Choosing moments to bound the energy of a ring of 10 sites in the attractive Hubbard model

The 10 sites have one orbital each, and the 10 bonds are 1–2–…–10 and 1–10. The Hamiltonian is H = −t Σ hᵢⱼ + U Σ nᵢ↑nᵢ↓, where hᵢⱼ = Σσ (c†ᵢσ cⱼσ + h.c.) hops along a bond. Here t = 1 and U = −4, so energies are in units of t.

E₀ is the lowest energy of this finite lattice model with nine electrons. Which of 11 families of constraints raise a lower bound on it most?

Bounds are rounded outwards (lower ones down, upper ones up), and in the table of candidates, shares between 1.5% and 2% are rounded down. Unless stated otherwise, gaps and percentages come from the printed numbers.

The one-electron levels are ±2, ±1.618 (twice) and ±0.618 (twice), so nine free electrons leave an open shell, with three in the two orbitals at −0.618, at a total of −12.33. With the interaction, the best determinant found gives E₀ ≤ −21.336, and a Lanczos vector of spin 1/2 over 52,920 determinants gives E₀ ≤ −22.853. Their difference, 1.517, serves as the correlation energy.

A ground state chosen with total Sᶻ = ½ makes the matrix ⟨A†B⟩ positive semidefinite for A, B in any list of operators, and has ⟨A†(Σnᵢ − 9)⟩ = ⟨A†(Sᶻ − ½)⟩ = 0, so the least ⟨H⟩ under these conditions is a lower bound. The first list has 1, cᵢσ, nᵢ, nᵢ↑nᵢ↓, cᵢ↑cᵢ↓, the spins Sᵢ and their adjoints. Averaging over the 20 permutations of the sites that preserve H leaves 53 unknown moments, and the bound is −28.327, which up to rounding is the free value plus U for four pairs. No state has the optimal moments found. They make site 1 empty, single and double with probabilities p₀ = 0.500, p₁ = 0.100 and p₂ = 0.400, for which Cauchy–Schwarz limits √(⟨h₁₂⟩² + ⟨h₁,₁₀⟩²) to √(8p₁)(√p₀ + √p₂) = 1.20, yet they have √(1.233² + 1.233²) = 1.74.

At site 1 the equations of motion are
  [c₁↑, H] = −c₂↑ − c₁₀↑ − 4n₁↓c₁↑,
  [n₁↓c₁↑, H] = −4n₁↓c₁↑ − (n₁↓c₂↑ − S⁻₁c₂↓ + c†₂↓c₁↑c₁↓) − (n₁↓c₁₀↑ − S⁻₁c₁₀↓ + c†₁₀↓c₁↑c₁↓).
They suggest some of these 11 candidates, each taken together with adjoints, spin-rotated images and i ↔ j:
- Hubbard operators: nᵢ↓cᵢ↑ on the 10 sites
- spin-flip hops: c†ᵢ↑cⱼ↓ on the 10 bonds
- triplet pairs: cᵢ↑cⱼ↑ on the 10 bonds
- charge-dressed electrons: nᵢcⱼ↑ on the 10 bonds
- pair-dressed holes: c†ⱼ↓cᵢ↑cᵢ↓ on the 10 bonds
- exchange operators: Sᵢ·Sⱼ on the 10 bonds
- spin-dressed Hubbard operators: Sᶻᵢ(nⱼ↓ − ½)cⱼ↑ + S⁻ᵢ(nⱼ↑ − ½)cⱼ↓ on the 10 bonds
- distant spin dressings: Sᶻᵢcₖ↑ + S⁻ᵢcₖ↓ on the 10 pairs i, k two bonds apart
- distant hops: c†ᵢσ cₖσ′ on the 10 pairs i, k two bonds apart
- three-site operators: the spin-½ parts of c†cc, one factor per site, on the 10 connected triples
- two-site density matrices: ρ ⪰ 0 on the 10 bonds

Each round tries every candidate left. The table gives the share of the remaining gap that it closes, and the best is kept. A row ends when its family is kept. We stop after six rounds. Figures for sets whose bounds aren't printed use unrounded values.

candidate | round 1 | round 2 | round 3 | round 4 | round 5 | round 6
Hubbard operators | 78%
spin-flip hops | 48% | 0% | 0% | 0% | 2% | 2%
triplet pairs | 0% | 0% | 0% | 0% | 0% | 0%
charge-dressed electrons | 0% | 26%
pair-dressed holes | 0% | 14% | 28%
exchange operators | 0% | 0% | 0% | 0% | 0.4% | 0.2%
spin-dressed Hubbard operators | 6% | 4% | 2% | 1% | 7% | 8%
distant spin dressings | 0% | 13% | 6% | 5% | 9%
distant hops | 0% | 0% | 0% | 0% | 0.2% | 1%
three-site operators | 0% | 6% | 17% | 14%
two-site density matrices | 39% | 8% | 0.1% | <0.1% | 1% | 1.8%

round | added | moments | largest block | seconds for the kept set | E₀ ≥ | gap/correlation energy
1 | Hubbard operators | 73 | 9 | 0.08 | −24.076 | 81%
2 | charge-dressed electrons | 133 | 11 | 0.1 | −23.759 | 60%
3 | pair-dressed holes | 219 | 16 | 0.2 | −23.503 | 43%
4 | three-site operators | 663 | 31 | 2.6 | −23.414 | 37%
5 | distant spin dressings | 880 | 36 | 3.6 | −23.363 | 34%
6 | spin-dressed Hubbard operators | 1130 | 41 | 6.9 | −23.320 | 31%

The charge-dressed electrons work together with the Hubbard operators: they raise the bound by under 0.001 in round 1, but by 0.317 in round 2. Once the Hubbard operators are in, the gain from spin-flip hops falls from 2.620 to under 0.001. Leaving one family out of the final set multiplies its gap by 4.7 (Hubbard operators), 1.47 (charge-dressed electrons), 1.30 (pair-dressed holes), 1.30 (three-site operators), 1.12 (distant spin dressings) and 1.09 (spin-dressed Hubbard operators).

Here are some uncertified moments of the optima found, beside the symmetry-averaged trial state's.

moment | round 1 | round 2 | round 6 | trial state
⟨n₁↑n₁↓⟩ | 0.340 | 0.332 | 0.329 | 0.319
⟨h₁₂⟩ | 1.048 | 1.048 | 1.017 | 1.010

With the multipliers checked in interval arithmetic, the families kept give −23.320 ≤ E₀ ≤ −22.853. For other values of U, here is the bracket with the first list and Hubbard operators, and the share of it that one more family closes.

U | −8 | −2 | 1 | 2 | 4 | 8 | 16
E₀ ≤ | −36.803 | −16.982 | −10.491 | −8.982 | −6.853 | −4.803 | −3.459
E₀ ≥ | −38.466 | −17.630 | −10.772 | −9.630 | −8.076 | −6.466 | −5.233
spin-flip hops | 0% | 0% | 0% | 0% | 0% | 0% | 0%
triplet pairs | 0% | 0% | 0% | 0% | 0% | 0% | 0%
charge-dressed electrons | 32% | 20% | 12% | 13% | 12% | 18% | 33%
pair-dressed holes | 20% | 10% | 4% | 3% | 2% | 1% | 1%
exchange operators | 0% | 0% | 0% | 0% | 0% | 0% | 0%
spin-dressed Hubbard operators | 4% | 5% | 5% | 5% | 6% | 12% | 22%
distant spin dressings | 9% | 17% | 42% | 28% | 25% | 26% | 22%
distant hops | 0% | 0% | 0% | 0% | 0% | 0% | 0%
three-site operators | 4% | 7% | 8% | 7% | 6% | 5% | 2%
two-site density matrices | 27% | 0.4% | 0.1% | 0.4% | 8% | 27% | 54%